Moment hierarchy for the transverse-field Ising ferromagnet on a bond-depleted kagome lattice, J = (−1, −0.2, −1, −0.5), h = 1

Spins 1/2 with Pauli matrices X, Y, Z sit on an infinite kagome lattice with 1/9 of its bonds removed. Its 2D cell has nine sites (A1, A2, B, C1, C2, D1 to D4), and D3(0,1) is D3 shifted by (0,1) cells. Each cell's 16 bonds form four symmetry classes:
class 1, J₁ = −1: A1–D2, A1–D4, A2–D1, A2–D3(0,1) (making three-site paths)
class 2, J₂ = −0.2: B–D1, B–D2(−1,0), B–D3, B–D4(−1,1) (making four-arm stars)
class 3, J₃ = −1: A1–C1, A1–C2, A2–C1(0,1), A2–C2 (making chains)
class 4, J₄ = −0.5: C1–D3, C1–D4, C2–D1, C2–D2 (making three-site paths)
H = Σ J ZᵢZⱼ − h Σ Xᵢ counts each bond once, with h = 1. Bound the ground-state energy per site, e.

Bounds and proved ranges are rounded outwards (lower ends down, upper ends up). Gaps and percentages come from the printed numbers.

Let z₁, z₂, z₃, z₄ be the means of ⟨ZZ⟩ over each class and x(A), x(B), x(C), x(D) those of ⟨X⟩ over each letter's sites. Then e = −(4/9)z₁ − (4/45)z₂ − (4/9)z₃ − (2/9)z₄ − (2/9)x(A) − (1/9)x(B) − (2/9)x(C) − (4/9)x(D). Squares give a first bound. Products are symmetrized, so that anticommuting strings cancel, and a string outside H is bounded by ±1.
Call A1 site 0 and D2, D4, C1, C2 sites 1 to 4, with T₁ = Z₀Z₁+Z₀Z₂, T₂ = Z₀Z₃+Z₀Z₄ and T₃ = X₀. For V = −1.79 + 0.19 T₁ + 0.57 T₂ + T₃,
  0 ≤ V² = 3.2041 − 0.6802 T₁ − 2.0406 T₂ − 3.58 T₃ + 0.0361 T₁² + 0.2166 T₁T₂ + 0.38 T₁T₃ + 0.3249 T₂² + 1.14 T₂T₃ + T₃².
On average T₁ = 2z₁, T₂ = 2z₃, T₃ = x(A), T₁² ≤ 4, T₁T₂ ≤ 2 + 2z₄, T₁T₃ = 0, T₂² ≤ 4, T₂T₃ = 0 and T₃² = 1, so −1.3604 z₁ − 4.0812 z₃ + 0.4332 z₄ − 3.58 x(A) ≥ −6.0813.
Call B site 0 and D1, D3, D2(−1,0), D4(−1,1) sites 1 to 4, with T₁ = Z₀Z₁+Z₀Z₂+Z₀Z₃+Z₀Z₄ and T₂ = X₀. For V = −1.28 + 0.2 T₁ + T₂,
  0 ≤ V² = 1.6384 − 0.512 T₁ − 2.56 T₂ + 0.04 T₁² + 0.4 T₁T₂ + T₂².
On average T₁ = 4z₂, T₂ = x(B), T₁² ≤ 16, T₁T₂ = 0 and T₂² = 1, so −2.048 z₂ − 2.56 x(B) ≥ −3.2784.
Call C1 site 0 and A1, A2(0,−1), D3, D4 sites 1 to 4, with T₁ = Z₀Z₁+Z₀Z₂, T₂ = Z₀Z₃+Z₀Z₄ and T₃ = X₀. For V = −1.76 + 0.69 T₁ + 0.03 T₂ + T₃,
  0 ≤ V² = 3.0976 − 2.4288 T₁ − 0.1056 T₂ − 3.52 T₃ + 0.4761 T₁² + 0.0414 T₁T₂ + 1.38 T₁T₃ + 0.0009 T₂² + 0.06 T₂T₃ + T₃².
On average T₁ = 2z₃, T₂ = 2z₄, T₃ = x(C), T₁² ≤ 4, T₁T₂ ≤ 2 + 2z₁, T₁T₃ = 0, T₂² ≤ 4, T₂T₃ = 0 and T₃² = 1, so 0.0828 z₁ − 4.8576 z₃ − 0.2112 z₄ − 3.52 x(C) ≥ −6.0884.
Call D1 site 0 and A2, B, C2 sites 1 to 3, with T₁ = Z₀Z₁, T₂ = Z₀Z₂, T₃ = Z₀Z₃ and T₄ = X₀. For V = −1.63 + 0.82 T₁ + 0.53 T₃ + T₄,
  0 ≤ V² = 2.6569 − 2.6732 T₁ − 1.7278 T₃ − 3.26 T₄ + 0.6724 T₁² + 0.8692 T₁T₃ + 1.64 T₁T₄ + 0.2809 T₃² + 1.06 T₃T₄ + T₄².
On average T₁ = z₁, T₃ = z₄, T₄ = x(D), T₁² = 1, T₁T₃ = z₃, T₁T₄ = 0, T₃² = 1, T₃T₄ = 0 and T₄² = 1, so −2.6732 z₁ + 0.8692 z₃ − 1.7278 z₄ − 3.26 x(D) ≥ −4.6102.
Multiplying by 0.06207, 0.0434, 0.06313 and 0.1363 and adding gives e ≥ −1.53248 + R, with the remainder R = −0.00088 z₁ − 0.000006 z₂ − 0.00294 z₃ − 0.00028 z₄ − 0.00002 x(A) − 0.000008 x(B) − 0.000005 x(C) − 0.00011 x(D) (rounded away from zero). Since z₁ ≤ 1, z₂ ≤ 1, z₃ ≤ 1, z₄ ≤ 1, x(A) ≤ 1, x(B) ≤ 1, x(C) ≤ 1 and x(D) ≤ 1, R ≥ −0.00425. So e ≥ −1.5368.

Any state bounds e from above. These repeat a unit along the given cell vectors, perhaps with commuting or disjoint gates on top, so that interval arithmetic can evaluate them on the infinite lattice.
optimized unit | repeated by | e ≤
nine unentangled spins | (1,0) (0,1) | −1.4480
nine spins with 16 commuting gates exp(−iθSᶻSᶻ), one a bond, in local axes | (1,0) (0,1) | −1.4509
one 14-site and one 13-site cluster | (1,0) (1,−3) | −1.4506
one 14-site and one 13-site cluster joined by two 4-site gates | (1,0) (1,−3) | −1.4509

The matrix ⟨P†Q⟩ over any list of operators is positive semidefinite in every state. A ground state averaged over symmetries keeps its energy, so entries can be equated under translations and 4 point operations, and many vanish or coincide by spin symmetries and time reversal. Optimizing over the remaining entries, or moments, is a semidefinite program, whose dual certificate is verified in interval arithmetic. Lists are centred on A1, B, C1 and D1, with 1 included, and reach is the sum of an operator's sites' distances from the centre, in bonds. For example, with A1, D2, C1, D4 as sites 0 to 3, the matrix's real part includes
P \ Q | Z₀ | Z₁ | Z₂ | Z₃ | iY₀
Z₀ | 1 | z₁ | z₃ | z₁ | x(A)
Z₁ | z₁ | 1 | ⟨Z₁Z₂⟩ | ⟨Z₁Z₃⟩ | 0
Z₂ | z₃ | ⟨Z₁Z₂⟩ | 1 | z₄ | 0
Z₃ | z₁ | ⟨Z₁Z₃⟩ | z₄ | 1 | 0
iY₀ | x(A) | 0 | 0 | 0 | 1

rung | operators added (how many at each centre) | moments | e ≥ | relative gap to −1.4509 | seconds
1 | X, Y, Z to reach 1 (15+15+15+12); H's own bond strings to reach 1 (4+4+4+3) | 67 | −1.4885 | 2.6% | <0.1
2 | X, Y, Z to reach 3 (66+81+63+66); H's own bond strings to reach 3 (12+12+12+11) | 562 | −1.4726 | 1.5% | 0.4
3 | other Pauli strings on bonds to reach 2 (48+32+48+32) | 1386 | −1.4559 | 0.34% | 2
4 | X, Y, Z to reach 4 (105+123+117+114); H's own bond strings to reach 5 (26+32+26+25); other Pauli strings on bonds to reach 4 (112+128+112+104) | 4362 | −1.4535 | 0.18% | 25

Starting from rung 3's −1.4559, each group of operators is either dropped or extended by one shell, and the extensions' gains were used to choose rung 4:
operators | e ≥ if dropped | next reach (how many) | moments | e ≥ if extended
X, Y, Z | −1.4624 | 4 (105+123+117+114) | 2149 | −1.4553
H's own bond strings | −1.4561 | 4 (14+16+14+13) | 1441 | −1.4558
other Pauli strings on bonds | −1.4726 | 3 (96+96+96+88) | 2668 | −1.4542
Dropping other Pauli strings on bonds costs most, 0.0167 or 334% of that rung's gap. Of the extensions that were run, that of other Pauli strings on bonds gains most, 0.0017 or 34% of that rung's gap.

Rung 4 raises the −1.5368 worked out above to −1.4535, with a separate certificate that isn't printed. So −1.4535 ≤ e ≤ −1.4509, which is 0.0029 to 0.0055 below the unentangled state's −1.4480. Quantum Monte Carlo on 900 sites at temperature 1/10 gives an uncertified −1.4508 ± 0.0003, which is 0.0001 above the upper bound, but within its error of it. Minimizing and maximizing a mean under rung 3 and e ≤ −1.4509 bounds it too.
symmetry-averaged mean | rung 4, uncertified | best trial state | proved range
z₁ | 0.796 | 0.802 | 0.720 to 0.856
z₂ | 0.466 | 0.470 | 0.258 to 0.646
z₃ | 0.887 | 0.897 | not run
z₄ | 0.776 | 0.783 | not run
x(A) | 0.305 | 0.287 | not run
x(B) | 0.836 | 0.834 | not run
x(C) | 0.366 | 0.350 | not run
x(D) | 0.560 | 0.553 | 0.468 to 0.656
ZZ on A1–D1 (2 steps) | 0.784 | not run | 0.684 to 0.852
ZZ on A1–A2 (2 steps) | 0.901 | not run | 0.794 to 0.960
ZZ on A1–D3(1,0) (3 steps) | 0.775 | not run | 0.344 to 0.855
ZZ on A1–B (3 steps) | 0.513 | not run | not run
ZZ on A1–A2(1,−1) (4 steps) | 0.890 | not run | not run

At other values of h, rung 3 and a state with commuting gates, its repeating unit and angles chosen afresh for each row, give these bounds, beside some of the rung's uncertified means:
h | e ≥ | e ≤ | relative gap | x(A) | x(B) | x(C) | x(D) | ZZ on A1–D1
0.25 | −1.2166 | −1.2164 | 0.016% | 0.06 | 0.30 | 0.08 | 0.15 | 0.99
0.5 | −1.2656 | −1.2651 | 0.040% | 0.13 | 0.55 | 0.17 | 0.29 | 0.95
0.75 | −1.3459 | −1.3441 | 0.13% | 0.22 | 0.72 | 0.27 | 0.43 | 0.88
1.25 | −1.5943 | −1.5836 | 0.68% | 0.43 | 0.91 | 0.49 | 0.68 | 0.65
1.5 | −1.7598 | −1.7408 | 1.1% | 0.56 | 0.95 | 0.62 | 0.78 | 0.49
2 | −2.1629 | −2.1373 | 1.2% | 0.79 | 0.99 | 0.84 | 0.92 | 0.19